An electron around a charged core in a spherical shell with a Robin wall: local-energy bounds

In effective atomic units, H = −½∇² + 1/r acts in the 3D continuum region 2 < r < 4, with ∂ψ/∂r = −0.25ψ at r = 2 and ψ = 0 at r = 4. Bound E, the lowest level with ℓ = 1, from both sides. Levels are counted within that sector.

Bounds, including intermediate ones, are rounded outwards (lower ones down, upper ones up). Gaps and shortfalls come from the printed numbers.

Since 1/r ≥ 0.25, and the lowest level without it is at least 0.5753, E ≥ 0.8253.

Put r = 2 + 2x and write the radial function as f(x)/r. On 0 < x < 1,
  Hf = [−(1 + 2x + x²)f″ + (6 + 4x)f]/(8 + 16x + 8x²).
The boundary conditions are f′(0) = ½f(0) and f(1) = 0. If f > 0 inside, E lies between the extremes of the local energy e = Hf/f (Barta). For e to stay finite, f needs f″(1) = 0.

For f = a₀ + a₁x + a₂x² + a₃x³ that means a₀ − 2a₁ = 0, a₀ + a₁ + a₂ + a₃ = 0 and a₂ + 3a₃ = 0, so f = 4 + 2x − 9x² + 3x³ = (1 − x)(4 + 6x − 3x²). Then e = (21 + 44x + 12x² − 6x³)/(16 + 56x + 52x² − 12x⁴), which is least at x = 1 and greatest at x = 0, so 71/112 ≤ E ≤ 1.3125.

Degree 4 allows:
  f = (1 − x)(2 + 3x − x³) = 2 + x − 3x² − x³ + x⁴,
  f′ = 1 − 6x − 3x² + 4x³,
  f″ = −6 − 6x + 12x²,
  (8 + 16x + 8x²)·Hf = 18 + 32x − 8x² − 36x³ − 10x⁴ + 4x⁵,
  e = (9 + 25x + 21x² + 3x³ − 2x⁴)/(8 + 28x + 32x² + 8x³ − 8x⁴ − 4x⁵).
Expand both polynomials in x^j(1 − x)^(5 − j):
j | numerator | denominator | ratio
0 | 9 | 8 | 1.125
1 | 70 | 68 | 1.029
2 | 211 | 224 | 0.942
3 | 306 | 352 | 0.869
4 | 212 | 256 | 0.828
5 | 56 | 64 | 0.875
The denominators are positive, so f has no other zero and e is a weighted mean of the ratios. Rows 4 and 0 prove 0.828 ≤ E ≤ 1.125.

Degree 6 does better:
  f = (1 − x)(38 + 57x + 25x² − 30x³ − 13x⁴ + 7x⁵) = 38 + 19x − 32x² − 55x³ + 17x⁴ + 20x⁵ − 7x⁶,
  f′ = 19 − 64x − 165x² + 68x³ + 100x⁴ − 42x⁵,
  f″ = −64 − 330x + 204x² + 400x³ − 210x⁴,
  (8 + 16x + 8x²)·Hf = 292 + 724x + 404x² − 936x³ − 912x⁴ + 208x⁵ + 248x⁶ − 28x⁷,
  e = (73 + 254x + 355x² + 121x³ − 107x⁴ − 55x⁵ + 7x⁶)/(76 + 266x + 354x² + 154x³ − 96x⁴ − 98x⁵ + 2x⁶ + 14x⁷).
Expand both polynomials in x^j(1 − x)^(7 − j):
j | numerator | denominator | ratio
0 | 73 | 76 | 0.96053
1 | 765 | 798 | 0.95865
2 | 3412 | 3546 | 0.96221
3 | 8261 | 8574 | 0.96349
4 | 11562 | 12040 | 0.96030
5 | 9243 | 9664 | 0.95644
6 | 3870 | 4032 | 0.95982
7 | 648 | 672 | 0.96429
Rows 5 and 7, rounded outwards, prove 0.95643 ≤ E ≤ 0.96429. Subdivision sharpens that to 0.95951 ≤ E ≤ 0.96429, with e least near x = 0.66.

The next level in the sector is Δ ≈ 2.43 higher. Polynomials fitted to flatten e about a numerical solution's energy, checked exactly, give:
degree | lower | upper | gap/Δ | seconds
5 | 0.944 | 0.975 | 0.013 | 0.01
7 | 0.96023 | 0.96089 | 2.7e-4 | 0.03
9 | 0.9605502 | 0.9605568 | 2.7e-6 | 0.01
11 | 0.96055323 | 0.96055370 | 1.9e-7 | 0.02

At E ≈ 0.9606 the eigenfunction's series begins 1 + 0.5x − 0.842x² − 1.47x³ + 0.618x⁴ + 0.111x⁵, and f/38 begins 1 + 0.5x − 0.842x² − 1.45x³ + 0.447x⁴ + 0.526x⁵. The printed f of degree 6 has ⟨r⟩ ≈ 2.671, against 2.671 for the eigenfunction (both uncertified). Its bounds are 0.0020 Δ apart, while its mean energy is only 1.9e-8 Δ above E (from unrounded values). The comparison bound falls short of the best upper bound by 0.056 Δ (potential's minimum).

Local-energy bounds on the lowest level at four values of ℓ:
ℓ | lower | upper
0 | 0.8088 | 0.8089
1 | 0.9605 | 0.9606
2 | 1.2590 | 1.2591
3 | 1.6946 | 1.6947
So E lies above the lowest level of ℓ = 0, and below every level of ℓ = 2 and 3.